A particle in a polyiamond of 13 triangles

·· ·· ▲A ·· ·· ··
▼B ▲C ▼D ▲E ▼F ▲G
▲H ▼I ▲J ▼K ▲L ▼M

These equilateral triangles of side 1 are joined along their common edges. Bound the lowest eigenvalue λ₁ of the continuum −∇² with hard walls. Where is the particle?

Bounds are rounded outwards (lower ones down, upper ones up), and the tabulated levels μ are rounded down. Gaps come from the printed bounds.

The area is 13√3/4, so Faber–Krahn gives λ₁ ≥ 3.227. Along the three lattice directions, chord lengths ℓ are at most (3, 3, 3) in D; (3, 3, 2) in C, E, I, K and L; (3, 2, 2) in F, G, J and M. Each chord costs at least π²/ℓ², |∇ψ|² is 2/3 of the three squared derivatives' sum, and no triangle, listed or not, has a smaller Σ1/ℓ² than the first, so λ₁ ≥ (2π²/3)(1/9 + 1/9 + 1/9) ≥ 2.193.

Crouzeix–Raviart functions are linear on each triangle and match only at edge midpoints. Their lowest level μ obeys μu = 16u − 4s, where s sums u over the other edges of an edge's two triangles. By Collatz–Wielandt, the largest s/u for any positive u on the 14 inner edges bounds μ from below:

edge | u | s | s/u ≤
AD | 58 | 89 + 95 = 184 | 3.173
BC | 52 | 89 + 76 = 165 | 3.174
CD | 89 | 58 + 52 + 76 + 95 = 281 | 3.158
CI | 76 | 52 + 89 + 42 + 57 = 240 | 3.158
DE | 95 | 58 + 89 + 66 + 88 = 301 | 3.169
EF | 66 | 95 + 88 + 26 = 209 | 3.167
EK | 88 | 95 + 66 + 63 + 55 = 279 | 3.171
FG | 26 | 66 + 16 = 82 | 3.154
GM | 16 | 26 + 23 = 49 | 3.063
HI | 42 | 76 + 57 = 133 | 3.167
IJ | 57 | 76 + 42 + 63 = 181 | 3.176
JK | 63 | 88 + 57 + 55 = 200 | 3.175
KL | 55 | 88 + 63 + 23 = 174 | 3.164
LM | 23 | 16 + 55 = 71 | 3.087

So μ ≥ 16 − 4×181/57 = 188/57, from IJ. Liu's bound 1/λ₁ ≤ 1/μ + (0.1893h)² allows for what such functions miss on triangles of side h. With h = 1 it gives λ₁ ≥ 2.949. From above, take a continuous piecewise linear ψ with these values on the lattice with h = 1/2, where dots lie on the wall:

             ·
           ·   ·
 ·   ·   ·   6   ·   ·   ·
   ·   6  13  16  13   8   ·
     ·  12  19  20  15   7   ·
   ·   5  11  14  13   8   ·
 ·   ·   ·   ·   ·   ·   ·

With Σψ² = 2484 and Σψψ′ = 5588 over neighbouring pairs, λ₁ ≤ 32(7452 − 5588)/(7452 + 5588) ≤ 4.575. On finer meshes, the same two methods give:

h | edges | μ | lower | upper | gap/upper | time
1/2 | 67 | 3.899 | 3.767 | 4.570 | 18% | 6 ms
1/4 | 290 | 4.062 | 4.025 | 4.259 | 5.5% | 10 ms
1/8 | 1204 | 4.113 | 4.103 | 4.174 | 1.7% | 30 ms
1/16 | 4904 | 4.1295 | 4.127 | 4.149 | 0.53% | 0.2 s (also bounding λ₂ to λ₅)

Given λ₂ ≥ 7.75 from the last mesh, Lehmann–Goerisch with 1261 quartic functions narrows this to 4.137581 ≤ λ₁ ≤ 4.137641.

From the largest down, the probabilities in the best trial state, and in brackets those of the Crouzeix–Raviart eigenvector at h = 1 (both uncertified), are E 22.2% (19.5%), K 19.5% (13.6%), D 13.5% (18.7%), C 10.8% (15.1%), I 9.0% (9.9%), J 7.9% (6.7%), F 5.1% (4.6%), L 4.7% (3.2%), G 2.9% (0.8%), M 2.8% (0.7%), A 0.7% (3.1%), B 0.5% (2.5%) and H 0.4% (1.6%).